Blume–Capel model on the Shastry–Sutherland lattice, with J₁, J₂, J₃, J₄, J₅ and D

The infinite Shastry–Sutherland lattice has sites (1,−2), (−2,−1), (2,1), (−1,2), repeated with periods (6,0) and (0,6), with metric R² = x² + y². Each site has a spin S = 0 or ±1, and H = Σ J SᵢSⱼ + Σ D Sᵢ², counting each pair once, with couplings labelled by symmetry class.

class | R² | example | pairs per site
1 | 8 | (4,−1) to (2,1) | 1/2
2 | 10 | (2,1) to (−1,2) | 2
3 | 20 | (−2,−1) to (2,1) | 1
4 | 32 | (1,−2) to (5,2) | 1/2
5 | 34 | (1,−2) to (−4,1) | 2

Bound the ground-state energy per site, E₀, for (J₁, J₂, J₃, J₄, J₅, D) = (3, −3, 1, −1, 2, 4), (4, 3, 1, 1, −1, 1) and (−3, −1, 1, 1, 1, 1).

With spatial averages Q = ⟨S²⟩ and C = ⟨SᵢSⱼ⟩, the energy per site is E = (1/2)J₁C₁ + 2J₂C₂ + J₃C₃ + (1/2)J₄C₄ + 2J₅C₅ + DQ. An inequality that holds in every state of a small cluster can be averaged over all the cluster's symmetry images. That makes it a linear constraint on these moments in any configuration, periodic or not. Below, a, b, c, … are the values on a cluster's sites, in order, and brackets give the classes of their pairs. Each step adds a constraint that the last optimum violates, and minimizes E again. The steps were picked from a wider search, with the final certificate known.

For (3, −3, 1, −1, 2, 4), E = 4Q + (3/2)C₁ − 6C₂ + C₃ − (1/2)C₄ + 4C₅. Term by term, E ≥ −13 at the moments (Q, C₁, C₂, C₃, C₄, C₅) = (0, −1, 1, −1, 1, −1).
On the pair a (2,1), b (−1,2) [in class 2], the integer N = a−b has ⟨N⟩ = 0 and ⟨N²⟩ = 2Q − 2C₂, so N(N−1) ≥ 0 gives L₁ = Q − C₂ ≥ 0. It was −1 at the last optimum; now linear programming gives E ≥ −9 at (1, −1, 1, −1, 1, −1).
On the triangle a (2,1), b (−1,2), c (1,4) [bc in class 1; ab, ac in 2], (b+c−2a)(b+c−2a−1) ≥ 0 gives L₂ = 3Q + C₁ − 4C₂ ≥ 0. It was −2; now E ≥ −6 at (1, −1, 1/2, −1, 1, −1).
On the sites of L₂, −ab − ac + bc ≥ −1 in all 3³ states, so L₃ = 1 + C₁ − 2C₂ ≥ 0. It was −1, but (1, 1, 1, −1, 1, −1) still reaches −6.
On (1,−2), (2,1), (−1,2) [ab, bc in 2; ac in 3], (2b−a−c)(2b−a−c−1) ≥ 0 gives L₄ = 3Q − 4C₂ + C₃ ≥ 0. It was −2; now E ≥ −17/3 at (1/3, −1, 0, −1, 1, −1).
On (1,−2), (5,2) [in class 4], (a−b)(a−b−1) ≥ 0 gives L₅ = Q − C₄ ≥ 0. It was −2/3; now E ≥ −16/3 at (1/3, −1, 0, −1, 1/3, −1).
On the square a (1,−2), b (−2,−1), c (2,1), d (−1,2) [ab, ac, bd, cd in 2; ad, bc in 3], N = b+c−a−d has ⟨N⟩ = 0 and ⟨N²⟩ = 4Q − 8C₂ + 4C₃, so N(N−1) ≥ 0 gives L₆ = Q − 2C₂ + C₃ ≥ 0. It was −2/3; now E ≥ −14/3 at (1/3, −1, 0, −1/3, 1/3, −1).
On a (4,−1), b (2,1), c (−1,2), d (1,4) [ab, cd in 1; bc, bd in 2; ac, ad in 5], a² + c² + d² − ab + 2ac + 2ad − bc − bd + 2cd ≥ 0 in all 3⁴ states, so L₇ = 3Q + C₁ − 2C₂ + 4C₅ ≥ 0. It was −4; now E ≥ −2 at (1, 1, 1, 1, 1, −1/2).
On (4,−1), (2,1), (−1,2) [ab in 1; bc in 2; ac in 5], −ab + ac − bc ≥ −1 in all 3³ states, so L₈ = 1 − C₁ − C₂ + C₅ ≥ 0. It was −3/2; now E ≥ −3/2 at (1, 0, 1/2, 0, 1, −1/2).
The certificate is E + 3/2 = (11/12)L₃ + (1/4)L₅ + L₆ + (11/12)L₇ + (1/3)L₈ + (1/4)(1 − C₄), in which no term is negative. From above, a search of periodic cells suggests S = −1 where 3x + y ≡ 1, 3 mod 8; otherwise S = +1 (16-site cell). Per cell SᵢSⱼ sums to 0 over 8, 16 over 32, 0 over 16, 8 over 8 and −16 over 32 pairs, which matches the optimum, so E₀ = −3/2.
Relative to the ordering energy (a uniformly random configuration’s energy minus this one’s), 8/3 + 3/2 = 25/6, the gap went 276%, 180%, 108%, 108%, 100%, 92%, 76%, 12%, 0, and dropping one constraint reopens it to 12% (L₃), 1.7% (L₅), 24% (L₆), 76% (L₇) or 12% (L₈). For general couplings the multipliers are (J₁ − 10J₂ − 10J₃ − 6J₅)/12 on L₃, (4D − J₁ − 2J₂ − 6J₃ − 6J₅)/4 on L₅, J₃ on L₆, (J₁ + 2J₂ + 2J₃ + 6J₅)/12 on L₇, (−J₁ − 2J₂ − 2J₃)/3 on L₈ and (J₁ + 2J₂ + 6J₃ − 2J₄ + 6J₅ − 4D)/4 on (1 − C₄). Varying J₃ alone, the proof holds for 5/6 ≤ J₃ ≤ 7/6.

For (4, 3, 1, 1, −1, 1), E = Q + 2C₁ + 6C₂ + C₃ + (1/2)C₄ − 2C₅. With L₁ to L₈, E ≥ −23/2 at (0, −1, −1, −1, −1, 1).
On (1,−2), (−4,1) [in class 5], (b−a)(b−a−1) ≥ 0 gives L₉ = Q − C₅ ≥ 0. It was −1; now E ≥ −21/2 at (1, −1, −1, −1, −1, 1).
On (4,−1), (−1,2), (1,4) [bc in 1; ab, ac in 5], (b+c−2a)(b+c−2a−1) ≥ 0 gives L₁₀ = 3Q + C₁ − 4C₅ ≥ 0. It was −2; now E ≥ −19/2 at (1, −1, −1, −1, −1, 1/2).
On the sites of L₂, ab + ac + bc ≥ −1 in all 3³ states, so L₁₁ = 1 + C₁ + 2C₂ ≥ 0. It was −2; now E ≥ −13/2 at (1, 1, −1, −1, −1, 1).
On the sites of L₄, ab + ac + bc ≥ −1 in all 3³ states, so L₁₂ = 1 + 2C₂ + C₃ ≥ 0. It was −2; now E ≥ −9/2 at (1, 1, −1, 1, −1, 1).
On (1,−2), (2,1), (5,2) [ab, bc in 2; ac in 4], ab + ac + bc ≥ −1 in all 3³ states, so L₁₃ = 1 + 2C₂ + C₄ ≥ 0. It was −2; now E ≥ −7/2 at (1, −1, 0, −1, −1, 1/2).
On the sites of L₁₀, −ab − ac + bc ≥ −1 in all 3³ states, so L₁₄ = 1 + C₁ − 2C₅ ≥ 0. It was −1, but (1, 1, −1, 1, 1, 1) still reaches −7/2.
On the sites of L₈, −ab − ac + bc ≥ −1 in all 3³ states, so L₁₅ = 1 − C₁ + C₂ − C₅ ≥ 0. It was −2; now E ≥ −10/3 at (2/3, 0, −1/2, 0, 0, 1/2).
On the sites of L₁₀, 2a² + b² + c² − 3ab − 3ac + 2bc ≥ 0 in all 3³ states, so L₁₆ = 2Q + C₁ − 3C₅ ≥ 0. It was −1/6; now E ≥ −13/4 at (3/4, 0, −1/2, 0, 0, 1/2).
On the square a (1,−2), b (−2,−1), c (2,1), d (−1,2), add these lines, whose means follow the arrows:
  a² + b² + c² + d² → 4Q
  2(ab + ac + bd + cd) → 8C₂
  2(ad + bc) → 4C₃
Over 3⁴ states the least sum is 0, so L₁₇ = Q + 2C₂ + C₃ ≥ 0. It was −1/4; now E ≥ −3 at (3/4, 0, −1/2, 1/4, 0, 1/2).
The certificate is E + 3 = (11/8)L₁₁ + (1/2)L₁₃ + (7/8)L₁₄ + (1/4)L₁₅ + L₁₇. Take S = −1 where y ≡ 1, 4, 8, 11 mod 12; otherwise S = +1 (8-site cell). Per cell SᵢSⱼ sums to 0 over 4, −8 over 16, 0 over 8, 0 over 4 and 8 over 16 pairs, and the moments are (1, 0, −1/2, 0, 0, 1/2), so E₀ = −3.
Relative to the ordering energy, 2/3 + 3 = 11/3, the gap went 232%, 205%, 177%, 95%, 41%, 14%, 14%, 9.1%, 6.8%, 0, and dropping one constraint reopens it to 68% (L₁₁), 14% (L₁₃), 8.7% (L₁₄), 14% (L₁₅) or 6.8% (L₁₇). The simpler choice of S = −1 where x ≡ 1 mod 3; otherwise S = +1 (4-site cell) has moments (1, −1, 0, −1, −1, 0), so the certificate's nonzero term is L₁₅ = 2, and it lies (1/4)·2 = 1/2 above the lower bound.

For (−3, −1, 1, 1, 1, 1), E = Q − (3/2)C₁ − 2C₂ + C₃ + (1/2)C₄ + 2C₅. With L₁ to L₁₇, E ≥ −12/5 at (1, 1/5, 0, −1, −1, −4/5).
On a (1,−2), b (−2,−1), c (−4,1), d (2,1), e (−1,2), f (1,4), add:
  2b² → 2Q
  −ef − 2bc → −3C₁
  ce + df − (ad + de) − 2(ab + be) → −4C₂
  2bd + ae → 3C₃
  3ac + 2bf + cf → 6C₅
  af − cd → 0, in a further class 6, with R² = 36
Over 3⁶ states the least sum is −4, so L₁₈ = 4 + 2Q − 3C₁ − 4C₂ + 3C₃ + 6C₅ ≥ 0. It was −12/5; now E ≥ −15/7 at (1/7, 5/7, 0, −1/7, −1, −2/7).
On the sites of L₈, (2b−a−c)(2b−a−c−1) ≥ 0 gives L₁₉ = 3Q − 2C₁ − 2C₂ + C₅ ≥ 0. It was −9/7; now E ≥ −33/16 at (5/8, 7/8, 0, −5/8, −1, −1/8).
On the sites of L₁₃, a² + c² − ab + 2ac − bc ≥ 0 in all 3³ states, so L₂₀ = Q − C₂ + C₄ ≥ 0. It was −3/8; now E ≥ −2 at (1, 1, 0, −1, −1, 0).
On a (1,−2), b (−2,−1), c (4,−1), d (2,1), e (−1,2), f (5,2), add:
  2(a² + c² + e² + f²) → 8Q
  −2cd → −2C₁
  2ac − (ab + ad) − 2(be + de) → −4C₂
  4ae + bd → 5C₃
  4af → 4C₄
  4ce → 4C₅
  2ef − 2bc → 0, in class 6
Over 3⁶ states the least sum is −1, so L₂₁ = 1 + 8Q − 2C₁ − 4C₂ + 5C₃ + 4C₄ + 4C₅ ≥ 0. It was −2; now E ≥ −7/4 at (1, 1, 0, −1, −1/2, 0).
On the sites of L₂₁, add:
  −cd → −C₁
  ac − (ab + ad + be + de) → −3C₂
  2ae + bd → 3C₃
  af → C₄
  ce → C₅
  ef − bc → 0, in class 6
Over 3⁶ states the least sum is −3, so L₂₂ = 3 − C₁ − 3C₂ + 3C₃ + C₄ + C₅ ≥ 0. It was −3/2; now E ≥ −5/3 at (7/9, 1/3, 2/9, −1/3, −5/9, −4/9).
The certificate is E + 5/3 = (61/66)L₈ + (7/66)L₁₈ + (2/33)L₂₀ + (1/11)L₂₁ + (5/66)L₂₂. Take S = −1 where y ≡ 1, 2, 8 mod 9; otherwise S = +1 (12-site cell). Per cell SᵢSⱼ sums to 2 over 6, 0 over 24, −4 over 12, −6 over 6 and −16 over 24 pairs, and the moments are (1, 1/3, 0, −1/3, −1, −2/3), so E₀ = −5/3.
Relative to the ordering energy, 2/3 + 5/3 = 7/3, the gap went 31%, 20%, 17%, 14%, 3.6%, 0, and dropping one constraint reopens it to 17% (L₈), 5.0% (L₁₈), 0.41% (L₂₀), 6.6% (L₂₁) or 3.6% (L₂₂). The simpler choice of S = −1 where x + y ≡ 1 mod 4; otherwise S = +1 (8-site cell) has moments (1, 1, 0, −1, 1, 0), so the certificate's nonzero terms are L₂₀ = 2 and L₂₁ = 6, and it lies (2/33)·2 + (1/11)·6 = 2/3 above the lower bound.

The searches whose results were kept took 0.8 s.